E⊗e Jahn–Teller model with spin–orbit splitting: which of two sectors lies lower

A doublet (σz = ±1, σ₊ = σ₋† = |↑⟩⟨↓|) couples to the two circular components a and b of an untruncated vibration. In units of a's quantum,
H = a†a + b†b + 0.1σz + 1.5(aσ₊ + a†σ₋) + 1.5(b†σ₊ + bσ₋).
E₁ is the lowest energy among the states that H connects to |0,0,↓⟩ (no quanta in a, none in b), and E₂ the same for |0,1,↓⟩. Enclose E₂ − E₁.

Bounds are rounded outwards (lower ones down, upper ones up), and pivots are rounded down. Gaps come from the printed numbers.

First sector. aσ₊ annihilates |0,0,↓⟩, and b†σ₊ and a†σ₋ alternately generate |0,0,↓⟩, |0,1,↑⟩, |1,1,↓⟩, |1,2,↑⟩, |2,2,↓⟩, …. In this chain d(n) = ⟨n|H|n⟩ and β(n) = ⟨n−1|H|n⟩², counting sites from 0.
|j,j,↓⟩: d(2j) = j + j − 0.1 = 2j − 0.1, β(2j) = 2.25j.
|j,j+1,↑⟩: d(2j+1) = j + (j+1) + 0.1 = 2j + 1.1, β(2j+1) = 2.25(j+1).
Thus d = −0.1, 1.1, 1.9, 3.1, 3.9, 5.1, 5.9, 7.1, … and β = 0, 2.25, 2.25, 4.5, 4.5, 6.75, 6.75, 9, ….

Second sector. aσ₊ annihilates |0,1,↓⟩, and b†σ₊ and a†σ₋ alternately generate |0,1,↓⟩, |0,2,↑⟩, |1,2,↓⟩, |1,3,↑⟩, |2,3,↓⟩, ….
|j,j+1,↓⟩: d(2j) = j + (j+1) − 0.1 = 2j + 0.9, β(2j) = 2.25j.
|j,j+2,↑⟩: d(2j+1) = j + (j+2) + 0.1 = 2j + 2.1, β(2j+1) = 2.25(j+2).
Thus d = 0.9, 2.1, 2.9, 4.1, 4.9, 6.1, 6.9, 8.1, … and β = 0, 4.5, 2.25, 6.75, 4.5, 9, 6.75, 11.25, ….

In the first sector, ψ = (50, −47, 33, −19, 9, −4) has Σψ² = 6256 and Σdψ² = −250 + 2429.9 + 2069.1 + 1119.1 + 315.9 + 81.6 = 5765.6, and the links subtract 2(2350√2.25 + 1551√2.25 + 627√4.5 + 171√4.5 + 36√6.75) ≥ 15275.6, so ⟨H⟩ ≤ (5765.6 − 15275.6)/6256 ≤ −1.52. For any weight q > 0, a link can lower the energy by at most qψ(n)² + (β/q)ψ(n−1)², by a completed square. So H ≥ diag R, with R(n) = d(n) − q(n) − β(n+1)/q(n+1) and q(0) = 0. In the second sector, q(2j) = 1.25j and q(2j+1) = 1.25(j+2) give
R(2j) = 2j + 0.9 − 1.25j − 1.8 = 0.75j − 0.9,
R(2j+1) = 2j + 2.1 − 1.25(j+2) − 1.8 = 0.75j − 2.2.
Beyond site 5, R(n) ≥ R(7) = 0.05 ≥ x = −1.1, so there the pivots of H − x, eliminated inwards by p(n) = d(n) − x − β(n+1)/p(n+1), are at least q(n). From q(6) = 3.75, rounding down:
p(5): 7.2 − 6.75/3.75 → 5.4
p(4): 6 − 9/5.4 → 4.333
p(3): 5.2 − 4.5/4.333 → 4.161
p(2): 4 − 6.75/4.161 → 2.377
p(1): 3.2 − 2.25/2.377 → 2.253
p(0): 2 − 4.5/2.253 → 0.002
All are positive, so E₂ ≥ −1.1 > −1.52 ≥ E₁.

Conversely, for E₂, ψ = (20, −19, 12, −7, 3, −1) has Σψ² = 964 and Σdψ² = 360 + 758.1 + 417.6 + 200.9 + 44.1 + 6.1 = 1786.8, and the links subtract 2(380√4.5 + 228√2.25 + 84√6.75 + 21√4.5 + 3√9) ≥ 2839.77, so ⟨H⟩ ≤ (1786.8 − 2839.77)/964 ≤ −1.092. For E₁, q(2j) = 1.5j and q(2j+1) = 1.5(j+1) give
R(2j) = 2j − 0.1 − 1.5j − 1.5 = 0.5j − 1.6,
R(2j+1) = 2j + 1.1 − 1.5(j+1) − 1.5 = 0.5j − 1.9.
Beyond site 5, R(n) ≥ R(7) = −0.4 ≥ x = −1.526, and from q(6) = 4.5:
p(5): 6.626 − 6.75/4.5 → 5.126
p(4): 5.426 − 6.75/5.126 → 4.109
p(3): 4.626 − 4.5/4.109 → 3.53
p(2): 3.426 − 4.5/3.53 → 2.151
p(1): 2.626 − 2.25/2.151 → 1.579
p(0): 1.426 − 2.25/1.579 → 0.001
Hence 0.42 ≤ E₂ − E₁ ≤ −1.092 + 1.526 = 0.434.

With more digits, and the two gaps' sum relative to the splitting of about 0.428:
last site kept | E₁ | E₂ | both gaps/splitting | decided | time
1 | [−1.76, −1.11] | [−1.55, −0.70] | 3.5 | no | 6 ms
2 | [−1.58, −1.36] | [−1.45, −0.93] | 1.7 | no | 6 ms
4 | [−1.529, −1.509] | [−1.101, −1.083] | 0.089 | yes | 6 ms
6 | [−1.52376, −1.52299] | [−1.09610, −1.09540] | 0.0034 | yes | 7 ms
8 | [−1.523569, −1.523552] | [−1.095894, −1.095879] | 7.5e-5 | yes | 7 ms
So 0.427658 ≤ E₂ − E₁ ≤ 0.427690 from the last row, against 1 without the coupling. The last row's upper states have ⟨a†a⟩ ≈ 0.272, ⟨b†b⟩ ≈ 0.691 and ⟨σz⟩ ≈ −0.162, against ⟨a†a⟩ ≈ 0.232, ⟨b†b⟩ ≈ 1.66 and ⟨σz⟩ ≈ −0.147 (uncertified).

With the couplings scaled by λ:
λ | E₂ − E₁
0.25 | [0.903, 0.904]
0.5 | [0.729, 0.730]
0.75 | [0.566, 0.567]
1 | [0.427, 0.428]
1.25 | [0.316, 0.317]
1.5 | [0.231, 0.232]
2 | [0.127, 0.128]